Bazley's bounds for two particles in a three-dimensional trap, with Rydberg-dressed repulsion

Two particles in ℝ³ have H = ½(p₁² + p₂² + r₁² + r₂²) + V in oscillator units, with V = 300/(64 + r⁶) at distance r. E is the lowest level with relative angular momentum 2 (as for bosons) and an unexcited centre of mass.

Bounds are rounded outwards (lower ones down, upper ones up). Gaps come from the printed numbers.

Write the state as f(r) times the free r² exp(−r²/4). On f, H = 5 + K + V, and means ⟨…⟩ have the weight r⁶ exp(−r²/2). Here Krᵏ = k rᵏ − k(k + 5) rᵏ⁻², so Kr² = −14 + 2r². ⟨Krᵏ⟩ = 0 gives ⟨r²⟩ = 7, ⟨r⁴⟩ = 63, ⟨r⁶⟩ = 693, ⟨r⁸⟩ = 9009 and ⟨r¹⁰⟩ = 135135.

K has eigenfunctions f₀ = 1 and f₁ = 1 − (1/7)r², at 0 and 2, and ⟨f₁²⟩ = ⟨1 − (2/7)r² + (1/49)r⁴⟩ = 1 − 2 + 9/7 = 2/7. If P projects on the first n, Schwarz's inequality gives Bazley's V ≥ P(PV⁻¹P)⁻¹P. K plus this smaller operator is an n × n matrix with all other levels untouched, so its levels are lower bounds. V⁻¹ = (64 + r⁶)/300 needs
⟨f₀|64 + r⁶|f₀⟩ = ⟨64 + r⁶⟩ = 64 + 693 = 757
⟨f₀|64 + r⁶|f₁⟩ = ⟨64 − (64/7)r² + r⁶ − (1/7)r⁸⟩ = 64 − 64 + 693 − 1287 = −594
⟨f₁|64 + r⁶|f₁⟩ = ⟨64 − (128/7)r² + (64/49)r⁴ + r⁶ − (2/7)r⁸ + (1/49)r¹⁰⟩ = 6266/7.
Normalized, V⁻¹ ≈ [[2.523, −3.704], [−3.704, 10.44]], which is inverted before rounding.
n = 1 gives the level 300/757 ≈ 0.396 < 2, so E − 5 ≥ 0.396.
For n = 2, inverting and adding K gives [[0.8268, 0.2933], [0.2933, 2.1998]], with lowest eigenvalue 1.5133 − √(0.6865² + 0.2933²) ≈ 0.767 < 4, so E − 5 ≥ 0.766.

Rayleigh–Ritz in the same functions gives upper bounds. Here are the bounds on E − 5, with gaps relative to V's shift of this level, about 0.921.
n | lower | upper | gap
1 | 0.396 | 1.387 | 108%
2 | 0.766 | 0.930 | 18%
4 | 0.912 | 0.923 | 1.2%
8 | 0.9177 | 0.9211 | 0.37%
16 | 0.92088 | 0.92100 | 0.013%
32 | 0.9209951 | 0.9209963 | 0.00013%
Inner projections and Rayleigh–Ritz on 24 powers of r, odd ones included (0.28 s), give 0.92099614 ≤ E − 5 ≤ 0.92099629. Altogether 5.92099614 ≤ E ≤ 5.92099629.